Quantum bond vibrations in an acyclic C₁₄H₁₆ skeleton

In a Su–Schrieffer–Heeger model without Coulomb terms, 14 π electrons in all, each of spin ½, move on 14 carbon atoms, bonded along 1–2–3–4–5–6–7–8–9–10, 3–14, 6–13, 7–12, 8–11. The one-electron matrix h has −t on each of the 13 bonds, and each t is the coordinate of its own untruncated oscillator, with the potential (t − 1)²/κ and the quantum ω. In units of an unstrained bond's hopping, κ = 0.5 and ω = 0.05. Enclose the ground energy E, counted from the free oscillators' zero-point energy.

Bounds are rounded outwards (lower ones down, upper ones up), and both terms of a bond's energy are rounded so as to lower it. The tables' gaps come from the printed numbers.

At t = 1, det(x + h) = (x − 1)(x + 1)(x⁴ − 4x² + 1)(x⁸ − 8x⁶ + 17x⁴ − 9x² + 1). The occupied Hückel levels are −2.212, −1.932, −1.546, −1.000, −0.751, −0.518, −0.389, which before rounding give −16.697. A Lewis structure that doubles 1–2, 3–14, 4–5, 6–13, 7–12, 8–11, 9–10, at t = 1.5, gives E ≤ −7·2.5 = −17.5.

At any geometry the electrons' energy is at least −tr|X|, with X = h − μ, and tr|X| ≤ tr(A + XA⁻¹X)/2 for every matrix A > 0. That is quadratic in the t's, so H lies above a set of softened harmonic oscillators. For μ = 0 and a diagonal A, each atom adds −A/2. A bond gains −ct², with c the mean of 1/A on its two atoms, and its ground energy is −c/(1 − κc) + (ω/2)(√(1 − κc) − 1).
A = 1.9, as in McClelland's bound, gives E ≥ −14·0.95 − 13(0.7143 + 0.0036) = −22.6327. Better, take A = 1.4 on the six atoms with one bond, 1.9 on the four atoms with two bonds and 2.3 on the four atoms with three bonds:
two bonds of type 1–2: c = 165/266, 1 − κc = 367/532, energy −0.8992 − 0.0043
four bonds of type 1–3: c = 185/322, 1 − κc = 459/644, energy −0.8062 − 0.0039
one bond of type 2–2: c = 10/19, 1 − κc = 14/19, energy −0.7143 − 0.0036
four bonds of type 2–3: c = 210/437, 1 − κc = 332/437, energy −0.6326 − 0.0033
two bonds of type 3–3: c = 10/23, 1 − κc = 18/23, energy −0.5556 − 0.0029
So E ≥ −(6·1.4 + 4·1.9 + 4·2.3)/2 − 2·0.9035 − 4·0.8101 − 1·0.7179 − 4·0.6359 − 2·0.5585 = −22.0259.

From above, relaxing the bonds to t = 1 + κp, with p the bond order, moves the levels to −2.81, −2.50, −2.06, −1.45, −1.14, −0.83, −0.65, at an elastic cost of 3.120. From the unrounded levels, that determinant gives E ≤ −19.756, and mixing in states with one phonon and one electron–hole pair gives E ≤ −19.769 (20 ms). The unrounded levels' HOMO–LUMO gap goes from 0.778 to 1.307. The tables give upper minus lower bound relative to the upper bound's gain over Hückel, here 3.072. The choice A = |X|, with μ at the Fermi level, makes the inequality exact at one geometry. At the relaxed one its diagonal is 1.37, 1.78, 2.08, 1.68, 1.68, 2.07, 2.04, 2.06, 1.78, 1.37, 1.25, 1.27, 1.23, 1.22. The first two rows are worked above, and each later bound is a separate certificate with a full matrix A.
A | E ≥ | gap
a number | −22.6327 | 93%
by number of bonds | −22.0259 | 73%
|X| with every t ≈ 1.32 | −20.118 | 11%
|X| at the relaxed geometry | −19.823 | 1.8%
optimized (9 ms) | −19.823 | 1.8%

At the relaxed geometry the comparison potential touches the true one and is convex, so for classical nuclei that geometry is the global minimum (to 10⁻⁶ in energy). The optimized A leaves frequencies of 0.70, 0.72, 0.74, 0.75, 0.76, 0.78, 0.78, 0.82, 0.84, 0.85, 0.87, 0.88, 0.88 times ω. Against the determinant it loses 0.067, 0.32% of that in the potential's minimum and 99.68% in zero-point energy, while the phonon admixture gains 0.013. Uncertified:
bonds | Hückel p | relaxed t | mean t in the lower bound
1–2 | 0.91 | 1.47 | 1.47
2–3 | 0.40 | 1.17 | 1.17
3–4, 5–6 | 0.44 | 1.19 | 1.19
3–14 | 0.80 | 1.43 | 1.42
4–5, 6–13 | 0.81 | 1.43 | 1.43
6–7 | 0.37 | 1.16 | 1.16
7–8 | 0.38 | 1.17 | 1.17
7–12 | 0.84 | 1.44 | 1.44
8–9 | 0.41 | 1.18 | 1.18
8–11 | 0.82 | 1.44 | 1.43
9–10 | 0.91 | 1.47 | 1.46

one change | range of relaxed t | E ≥, relaxed A | E ≥, optimized A | E ≤ | gap
ω = 0.03 | as above | −19.797 | −19.797 | −19.764 | 1.1%
ω = 0.3 | as above | −20.153 | −20.146 | −19.825 | 10%
ω = 0.5 | as above | −20.417 | −20.397 | −19.864 | 17%
ω = 1 | as above | −21.077 | −21.004 | −19.943 | 33%
κ = 0.1 | 1.04 to 1.09 | −17.315 | −17.315 | −17.301 | 2.3%
κ = 0.2 | 1.07 to 1.18 | −17.937 | −17.937 | −17.911 | 2.1%
κ = 0.3 | 1.10 to 1.28 | −18.562 | −18.562 | −18.526 | 2.0%
κ = 1.2 | 1.33 to 2.15 | −24.334 | −24.334 | −24.236 | 1.3%
κ = 1.5 | 1.39 to 2.44 | −26.304 | −26.304 | −26.194 | 1.2%